Testing a 2-RDM bound against second-order perturbation theory: 8 electrons in 6 orbitals of N-methylformamide

N-methylformamide (C₂H₅NO, SMILES CNC=O, with its heavy atoms numbered from the left). Its heavy atoms lie in the xy plane. Bond lengths in Å: C3–O 1.20; C3–H9 1.11. We keep 8 electrons in 6 localized RHF/6-31G* orbitals, and freeze the other 24. Filled in the mean field: 1 = σ(C3–H9), 2 = πz(C3–O), 3 = pz(N), 4 = p(O). Empty: 5 = πz*(C3–O), 6 = σ*(C3–H9).

H = Σ h_pq E_pq + ½ Σ (pq|rs)(E_pq E_rs − δ_qr E_ps), where E_pq = a_p†a_q + b_p†b_q, and a and b annihilate up and down electrons. Our bounds are for this finite model, defined by these rounded integrals, with h_pq = h_qp, (pq|rs) = (qp|rs) = (rs|pq) and all others zero. Repulsion integrals under 4 were replaced by their mean field. All energies are in millihartree.
h11 = −3322, h22 = −3501, h33 = −2708, h44 = −3490, h55 = −3002, h66 = −2451, h14 = 125, h16 = −352, h23 = −73, h25 = 127, h35 = −222, h46 = −81
(11|11) = 709, (11|22) = 341, (11|33) = 303, (11|44) = 307, (11|55) = 442, (11|66) = 642, (22|22) = 620, (22|33) = 270, (22|44) = 603, (22|55) = 489, (22|66) = 356, (33|33) = 598, (33|44) = 250, (33|55) = 379, (33|66) = 303, (44|44) = 733, (44|55) = 449, (44|66) = 330, (55|55) = 528, (55|66) = 443, (66|66) = 634
(12|12) = 9, (13|13) = 4, (14|14) = 6, (15|15) = 33, (16|16) = 156, (23|23) = 10, (24|24) = 29, (25|25) = 128, (26|26) = 7, (35|35) = 67, (45|45) = 10, (46|46) = 23, (56|56) = 25
(11|14) = 13, (11|16) = 17, (11|23) = 29, (11|25) = 83, (11|35) = 56, (11|46) = −42, (22|14) = −20, (22|16) = 69, (22|23) = −13, (22|25) = −107, (22|35) = 67, (22|46) = 44, (33|16) = 51, (33|25) = 54, (33|35) = −96, (33|46) = −8, (44|14) = −23, (44|16) = 51, (44|23) = −23, (44|25) = −140, (44|35) = 57, (44|46) = 73, (55|14) = −13, (55|16) = 105, (55|23) = 15, (55|25) = 22, (55|35) = 49, (55|46) = 7, (66|14) = 10, (66|16) = 6, (66|23) = 26, (66|25) = 72, (66|35) = 55, (66|46) = −38
(12|13) = 5, (12|15) = 16, (12|26) = 6, (12|36) = 4, (12|56) = 13, (13|15) = 11, (13|26) = 4, (13|56) = 8, (14|16) = −19, (15|26) = 12, (15|36) = 7, (15|56) = 25, (16|23) = 11, (16|25) = 30, (16|35) = 20, (16|46) = 9, (23|25) = 31, (23|35) = 12, (23|46) = −9, (24|45) = −15, (24|56) = −5, (25|46) = −39, (26|45) = −4, (26|56) = 11, (36|56) = 7

To see why a bound on the energy E of the lowest singlet is loose, we weaken the correlation. Let F = Σ ε_p n_p, where ε is the diagonal of the Fock matrix, and replace H by F + λ(H − F). Does the bound get the energy right to second order in λ, and which conditions make it do so? The variational 2-RDM (two-electron reduced density matrix) lower bound, or bootstrap, is a semidefinite program. Its unknowns are the one- and two-body moments (expectation values), and it minimizes ⟨H⟩ under conditions that the true state meets. The moments that it finds, the minimizer, need not be those of any state. They can be taken real, and averaged over spin rotations and the changes of orbitals' signs that leave H unchanged. We start with the sum rules ⟨N⟩ = 8, ⟨E_pq N⟩ = 8⟨E_pq⟩ and ⟨S²⟩ = 0, and with ⟨O†O⟩ ≥ 0 for every O that removes two electrons (the P condition), adds two (Q) or moves one (G). At each step we try further conditions, shortlist them by their results, and from that list keep the cheapest that gains at least three quarters as much as the best, as λ → 0 when we aim at weak coupling and otherwise at λ = 1. But if we aim at weak coupling and some get the second order right, we keep the cheapest of those.

For orbital 1, say, n1 = E11, m1 = 2 − n1, S1 is its spin, and z1, s1 and d1 project on zero, single and double occupation. A configuration lists the number of electrons in each orbital. The upper bound comes from a trial state, here the lowest singlet eigenvector, at −15242.367. Its main configurations, with their weights rounded down, are 222200 96.7%, 202220 1.6%, 022202 0.71%, 220220 0.27%, 212111 0.20%, 212210 0.16%. Numbers are computed in floating point unless they are called proved. Proved bounds are rounded outwards. Unproved energies and gains can be off by 1 in their last digit, as we round them so that they add up. Working uses the printed numbers, an expectation value given without working uses the unrounded moments, and a 0 may be a small number rounded.

The ε_p = h_pp + Σ_i [2(pp|ii) − (pi|pi)], summed over filled i, are −730, −501, −478, −472, 278 and 625. The mean-field determinant has ⟨H⟩ = −15202.
Second-order perturbation theory lowers the energy by λ² times the sum over excitations of a squared matrix element divided by the rise in F. That is 128²/1558 ≈ 10.52 for 22→55, 156²/2710 ≈ 8.98 for 11→66, 67²/1512 ≈ 2.97 for 33→55, 4(39² − (−39)·(−4) + 4²)/1876 ≈ 2.94 for 24→56, 4(12² − 12·30 + 30²)/2134 ≈ 1.28 for 12→56, 4(7² − 7·20 + 20²)/2111 ≈ 0.59 for 13→56, 33²/2016 ≈ 0.54 for 11→55, 23²/2194 ≈ 0.24 for 44→66 and 0.16 for the rest, which add up to 28.22.

At λ = 1, ½ and ¼, the lowest singlet's energy less the determinant's, divided by λ², is −40.367, −32.765 and −30.236. The gaps that P, Q and G leave, divided by λ², are 1.756, 1.068 and 0.907. Their limit as λ → 0 comes from another semidefinite program, for the first- and second-order changes in the moments, and is 0.816. It isn't zero, so P, Q and G get even the second-order energy wrong.

Step 1. We aim at weak coupling, and look at λ = ¼, with the lowest eigenvector there as the trial state. We show a few of the moments, rounded, in units of 10⁻⁶. We mostly pick ones that differ a lot from the trial state's, or that a test below depends on.
moment | meaning | trial state | minimizer
m1 | holes in σ(C3–H9) | 591 | 590
z1 | σ(C3–H9) empty | 264 | 278
m1m2 | holes in σ(C3–H9) times holes in πz(C3–O) | 42 | 166
n5n6 | electrons in πz*(C3–O) times electrons in σ*(C3–H9) | 163 | 384
S1·S2 | spin correlation of σ(C3–H9) and πz(C3–O) | −18 | −26
E52² | a pair from πz(C3–O) to πz*(C3–O) | −44695 | −45503
E61² | a pair from σ(C3–H9) to σ*(C3–H9) | −31352 | −32335
Against the trial state, the minimizer changes the terms of H that move no electrons by +0.059. Among the others, it saves most on moving a pair from σ(C3–H9) to σ*(C3–H9) (−0.038), then a pair from πz(C3–O) to πz*(C3–O) (−0.026), then two electrons from σ(C3–H9) and πz(C3–O) to πz*(C3–O) and σ*(C3–H9) (−0.019).
With K = n5 + n6 electrons excited, ⟨K(K − 1)⟩/⟨K⟩ would be 1 for double excitations alone. It is 1.00 in the trial state and 1.23 in the minimizer, whose excitations come in larger bunches.

To leading order, a double excitation's probability is the square of its amplitude, the moment that moves two electrons from given filled to given empty spin orbitals. So the sum of those squares, divided by half the number of excited electrons, should be at most 1 to that order. It is 0.998 in the trial state and 1.042 in the minimizer, which gets more amplitude than it pays for in excited electrons.

To find the numbered tests, we scan thousands of simple inequalities at the minimizer, and pick a few that it breaks, favouring short ones with a large estimated gain.

(1) The spin of σ(C3–H9) can't pair fully with πz(C3–O) and σ*(C3–H9) at once. They have spin j ≤ 1, and its product with a spin ½ is at least −(j + 1)/2. So S1·(S2 + S6) ≥ −s1.
⟨s1 + S1·S2 + S1·S6⟩ = 33 + (−26) + (−30) = −23, which is impossible. The trial state gives 10.6.

(2) An odd number of electrons in σ*(C3–H9) leaves a net spin. With Y = n6 − 1 and T = 2 S1 + S6, Y + 2Tz is odd, so its square is at least 1, and averaging over rotations gives 3Y² + 4T² ≥ 3.
⟨Y²⟩ = ⟨1 − n6 + 2 d6⟩ = 1000000 − 707 + 2(288) = 999869
⟨T²⟩ = ⟨3 s1 + ¾ s6 + 4 S1·S6⟩ = 3(33) + ¾(132) + 4(−30) = 78
⟨3Y² + 4T² − 3⟩ = 3(999869) + 4(78) − 3000000 = −81, which is impossible. The trial state gives 210. Mixing in 81/291 ≈ 28% of the trial state would repair it, so alone it can close at most that much of the gap.

Erdahl's T1 condition is ⟨O†O + OO†⟩ ≥ 0 for any sum O of products of three annihilators. The three-body terms cancel. T2 is like T1, but for products of a creator followed by two annihilators. T2′ extends T2 by letting each of its two squares add its own single annihilators, on any of the same orbitals, to O. Braces limit O to some orbitals. Three sets in braces give the orbitals for each of O's three factors. Doublet or quartet limits O to that spin. We can ask that a few orbitals have a positive reduced density matrix, with only the electron numbers and spins that the other orbitals can complete. Its higher moments are new unknowns, shared with any other condition on those orbitals.
A condition's cost is its number of Lagrange multipliers: one for an equation or inequality, and r(r + 1)/2 for each spin block with r rows, which makes 2034 for P, Q and G.
Several candidates are chosen in advance, with each factor on all the filled or all the empty orbitals. They include two blocks of T2′ that we already expect, together, to get the second order right. To search for good orbitals for another condition, we estimate the gains of many choices at the λ that we look at, solve with up to three of the most promising, and list the best at that λ. Other candidates may just take the orbitals of a numbered test. In all we solve with 18 conditions, and list 13.
condition | cost | gap/λ² at 1 | at ½ | at ¼ | as λ → 0
(2) alone | 1 | 1.756 | 1.067 | 0.898 | 0.795
density matrix of {1,2,6} | 91 | 1.249 | 0.689 | 0.569 | 0.522
T1 on {1,2,3,4}{5,6}{5,6} | 146 | 1.708 | 1.048 | 0.885 | 0.799
T2′ on {1,2,3,4}†{5,6}{5,6} | 416 | 1.059 | 0.358 | 0.184 | 0.086
T2 on {5,6}†{1,2,3,4}{1,2,3,4} | 606 | 1.756 | 1.068 | 0.907 | 0.816
T2 on {5,6}†{1,2,3,4}{5,6} | 664 | 1.694 | 1.033 | 0.875 | 0.794
T2′ on {1,2,3}†{1,2}{5,6} | 673 | 1.224 | 0.543 | 0.404 | 0.345
doublet T1 on {1,6}{1,2,4,6}{3,4,5,6} | 780 | 1.218 | 0.756 | 0.645 | 0.602
T2 on {1,2,3}†{5,6}{1,2,4} | 837 | 1.083 | 0.392 | 0.261 | 0.212
T1 on {1,2,3,5,6} | 875 | 1.237 | 0.757 | 0.672 | 0.634
T2′ on {5,6}†{1,2,3,4}{1,2,3,4} | 1068 | 1.652 | 0.713 | 0.401 | 0.173
T2′ on {1,2,3,4}†{5,6}{5,6} plus T2′ on {5,6}†{1,2,3,4}{1,2,3,4} | 1484 | 1.059 | 0.344 | 0.150 | 0.000
doublet T1 | 2485 | 0.577 | 0.238 | 0.183 | 0.176
The cheapest that gets the second order right, to these digits, is T2′ on {1,2,3,4}†{5,6}{5,6} plus T2′ on {5,6}†{1,2,3,4}{1,2,3,4}. We keep T2′ on {1,2,3,4}†{5,6}{5,6} plus T2′ on {5,6}†{1,2,3,4}{1,2,3,4}.

Step 2. We aim at full strength, and look at λ = 1. The unit is now 10⁻⁴.
moment | meaning | trial state | minimizer
m1n5 | holes in σ(C3–H9) times electrons in πz*(C3–O) | 37 | 115
m2n5 | holes in πz(C3–O) times electrons in πz*(C3–O) | 715 | 753
m3n5 | holes in pz(N) times electrons in πz*(C3–O) | 121 | 130
n5n6 | electrons in πz*(C3–O) times electrons in σ*(C3–H9) | 48 | 129
E51E62 | electrons from σ(C3–H9) to πz*(C3–O) and from πz(C3–O) to σ*(C3–H9) | −165 | −342
Against the trial state, the minimizer changes the terms of H that move no electrons by +1.84. Among the others, it saves most on moving two electrons from σ(C3–H9) and πz(C3–O) to πz*(C3–O) and σ*(C3–H9) (−0.49), then a pair from πz(C3–O) to πz*(C3–O) (−0.45), then an electron from σ(C3–H9) to σ*(C3–H9) (−0.43).
⟨K(K − 1)⟩/⟨K⟩ is 1.25, against 1.01 in the trial state.

(3) X = n5 − m2 − m3, the electrons in πz(C3–O), pz(N) and πz*(C3–O) less 4, takes integer values, so X² ≥ X.
⟨X⟩ = ⟨n5 − m2 − m3⟩ = 479 − 395 − 67 = 17
⟨X²⟩ = ⟨m2 + m3 + n5 + 2 z2 + 2 z3 + 2 d5 + 2 m2m3 − 2 m2n5 − 2 m3n5⟩ = 395 + 67 + 479 + 2(170) + 2(29) + 2(215) + 2(4) − 2(753) − 2(130) = 11
⟨½X(X − 1)⟩ = ½(11) − ½(17) = −3, which is impossible. The trial state gives 4.

condition | cost | gap/λ² at 1 | at ½ | at ¼ | as λ → 0
density matrix of {2,3,5} | 91 | 1.046 | 0.340 | 0.148 | 0.000
T1 on {1,2,3,4}{5,6}{5,6} | 146 | 1.049 | 0.342 | 0.150 | 0.000
quartet T1 | 210 | 1.059 | 0.344 | 0.150 | 0.000
T1 on {2,3,5,6}{2,3,5,6}{1,3,4,5,6} | 1514 | 0.865 | 0.275 | 0.129 | 0.000
T2′ on {1,4,5,6}†{5,6}{1,2,6} | 1695 | 0.875 | 0.306 | 0.139 | 0.000
T2 on {1,2,3,4}†{1,2,3,4}{5,6} | 2608 | 0.791 | 0.217 | 0.083 | 0.000
We keep T2 on {1,2,3,4}†{1,2,3,4}{5,6}.

Step 3. We aim at full strength, and look at λ = 1.
moment | meaning | trial state | minimizer
m1m2 | holes in σ(C3–H9) times holes in πz(C3–O) | 18 | 50
m1n5 | holes in σ(C3–H9) times electrons in πz*(C3–O) | 37 | 89
n5n6 | electrons in πz*(C3–O) times electrons in σ*(C3–H9) | 48 | 104
E52² | a pair from πz(C3–O) to πz*(C3–O) | −2518 | −2539
E51E62 | electrons from σ(C3–H9) to πz*(C3–O) and from πz(C3–O) to σ*(C3–H9) | −165 | −267
Against the trial state, the minimizer changes the terms of H that move no electrons by +1.58. Among the others, it saves most on moving two electrons from σ(C3–H9) and πz(C3–O) to πz*(C3–O) and σ*(C3–H9) (−0.31), then a pair from πz(C3–O) to πz*(C3–O) (−0.27), then a pair from p(O) to σ*(C3–H9) (−0.26).
⟨K(K − 1)⟩/⟨K⟩ is 1.18, against 1.01 in the trial state.

We solve with 5 conditions, and list 4.
condition | cost | gap/λ² at 1 | at ½ | at ¼ | as λ → 0
T1 on {1,2,3,4}{5,6}{5,6} | 146 | 0.791 | 0.217 | 0.083 | 0.000
quartet T1 | 210 | 0.791 | 0.217 | 0.083 | 0.000
quartet T2 on {1,2,3,4,5}†{1,3,6}{2,3,4,5,6} | 1830 | 0.411 | 0.126 | 0.053 | 0.000
T2 on {1,3,5,6}†{1,6}{1,2,3,5} | 2236 | 0.667 | 0.185 | 0.073 | 0.000
We keep quartet T2 on {1,2,3,4,5}†{1,3,6}{2,3,4,5,6}.

Step 4. We aim at full strength, and look at λ = 1.
moment | meaning | trial state | minimizer
n5 | electrons in πz*(C3–O) | 452 | 465
m1n5 | holes in σ(C3–H9) times electrons in πz*(C3–O) | 37 | 65
n5n6 | electrons in πz*(C3–O) times electrons in σ*(C3–H9) | 48 | 71
E61² | a pair from σ(C3–H9) to σ*(C3–H9) | −1701 | −1713
E64² | a pair from p(O) to σ*(C3–H9) | −207 | −304
Against the trial state, the minimizer changes the terms of H that move no electrons by +0.80. Among the others, it saves most on moving a pair from p(O) to σ*(C3–H9) (−0.22), then a pair from σ(C3–H9) to σ*(C3–H9) (−0.18), then a pair from πz(C3–O) to πz*(C3–O) (−0.18).

We solve with 7 conditions, and list 4.
condition | cost | gap/λ² at 1 | at ½ | at ¼ | as λ → 0
T1 on {1,2,3,4}{1,2,3,4}{5,6} | 606 | 0.411 | 0.126 | 0.053 | 0.000
T2 on {5,6}†{1,2,3,4}{5,6} | 664 | 0.411 | 0.126 | 0.053 | 0.000
T2 on {1,4,5,6} | 2380 | 0.387 | 0.115 | 0.050 | 0.000
T2 on {1,2,3,4,5,6}†{1,6}{1,2,4,5} | 4998 | 0.289 | 0.078 | 0.033 | 0.000
We keep T2 on {1,2,3,4,5,6}†{1,6}{1,2,4,5}.

At λ = 1 the gap is now 0.289, and the error in the second-order energy has gone from 0.816 to 0.000. Leaving out each addition in turn would lose 0.003, 0.004, 0.013 and 0.122 at λ = 1. For comparison, P, Q and G would leave 0.577 with all of T1 at a cost of 2695, or 0.012 with all of T2′ at a cost of 30201.

For the conditions that we kept, the Lagrange multipliers write H as a constant plus terms with nonnegative expectation values (a sum-of-squares certificate, too long to print). Rounding them and the trial state, checking in exact arithmetic and rounding the result outwards proves −15242.657 ≤ E ≤ −15242.367.
Evaluating the certificate in the trial state shows where the remaining gap is, rounded so as to add up: 0.017 in P, 0.034 in Q, 0.130 in G, 0.007 in T2′ on {1,2,3,4}†{5,6}{5,6} plus T2′ on {5,6}†{1,2,3,4}{1,2,3,4}, 0.008 in T2 on {1,2,3,4}†{1,2,3,4}{5,6}, 0.025 in quartet T2 on {1,2,3,4,5}†{1,3,6}{2,3,4,5,6} and 0.068 in T2 on {1,2,3,4,5,6}†{1,6}{1,2,4,5}.